Particular solutions in a convex pentagon

The vertices are A(0, 0), B(2, 0), C(4, 1), D(2, 3) and E(1, 3), anticlockwise. Enclose the lowest eigenvalues of the continuum −∇² with hard walls.

Bounds are rounded outwards (lower ones down, upper ones up), and the relative error ε is rounded up.

In polar coordinates about a corner, with θ = 0 on the next side and continuous across the polygon, write [ν] = J_ν(1.66r) sin νθ. If ν is a multiple of 180°/angle, this vanishes on both adjacent sides. The sum u of the terms below solves −∇²u = 1.66²u exactly, and is fitted to be small on the walls. Every fit starts from an accurate finite-element estimate of the level.

corner | angle | terms | r, θ at (1.8, 1.4) | value there
A | 71.57° | 0.98[2.515] − 2.61[5.030] | 2.280, 37.9° | 0.4936
B | 153.43° | 1.81[1.173] − 2.47[2.346] − 0.24[3.519] + 0.79[4.693] | 1.414, 71.6° | 0.8226
C | 71.57° | −2.78[2.515] + 0.78[5.030] | 2.236, 34.7° | −1.2594
D | 135° | 1.25[4/3] − 4.88[8/3] + 0.05[4] − 0.96[16/3] | 1.612, 82.9° | 1.6148
E | 108.43° | −0.42[1.660] − 2.52[3.320] + 5.49[4.980] | 1.789, 45.0° | −0.6682

side | u at its midpoint, corner by corner | proved bound on its size along the side
AB | −0.3127 − 0.2569 + 0.5631 = −0.0065 | 0.0095
BC | −0.415 + 1.810 − 1.378 = 0.017 | 0.026
CD | −0.2322 − 0.9997 + 1.2202 = −0.0117 | 0.013
DE | 0.5773 − 0.5770 + 0.0075 = 0.0078 | 0.014
EA | 1.4387 + 0.0494 − 1.4955 = −0.0074 | 0.014

On the disc of radius 1.25 about (1.8, 1.4), the angular mean of u is 1.003 J₀(1.66r), whose square integrates to 1.003²π×1.25²(J₀² + J₁²), with J₀ = 0.181 and J₁ = 0.571 at the rim. So ‖u‖ ≥ 1.33. Then ε = (wall maximum)√area/‖u‖ ≤ 0.026√7.5/1.33 ≤ 0.054, and Moler–Payne puts a level between 1.66²/(1 ± ε), in [2.61, 2.92]. It is λ₁, since finite elements prove λ₂ ≥ 6.44. Longer sums, with the wavenumber refitted, give:

terms | relative error ε | lower | upper | time
16 | 0.020 | 2.69 | 2.81 | 0.1 s
24 | 0.0032 | 2.737 | 2.756 | 0.2 s
32 | 9.2×10⁻⁵ | 2.74602 | 2.74653 | 0.2 s
40 | 2.1×10⁻⁶ | 2.746268 | 2.746281 | 0.2 s
48 | 2.1×10⁻⁷ | 2.7462737 | 2.7462750 | 0.3 s

With one corner left out and all 32 terms placed at the others, ε is 0.025 without B (ν = 1.173), 0.013 without D (ν = 4/3), 0.0042 without E (ν = 1.660), 0.00059 without A (ν = 2.515) and 0.00054 without C (ν = 2.515).

Higher levels are enclosed in the same way, and numbered by finite-element bounds on their neighbours.

level | the one before ≤ | the next ≥ | ε, 48 terms | enclosure
2 | 2.75 | 6.72 | 6.1×10⁻⁷ | 6.5018218 to 6.5018298
3 | 6.51 | 11.3 | 5.9×10⁻⁷ | 6.7844937 to 6.7845018
4 | 6.79 | 12.1 | 2.3×10⁻⁶ | 11.564776 to 11.564830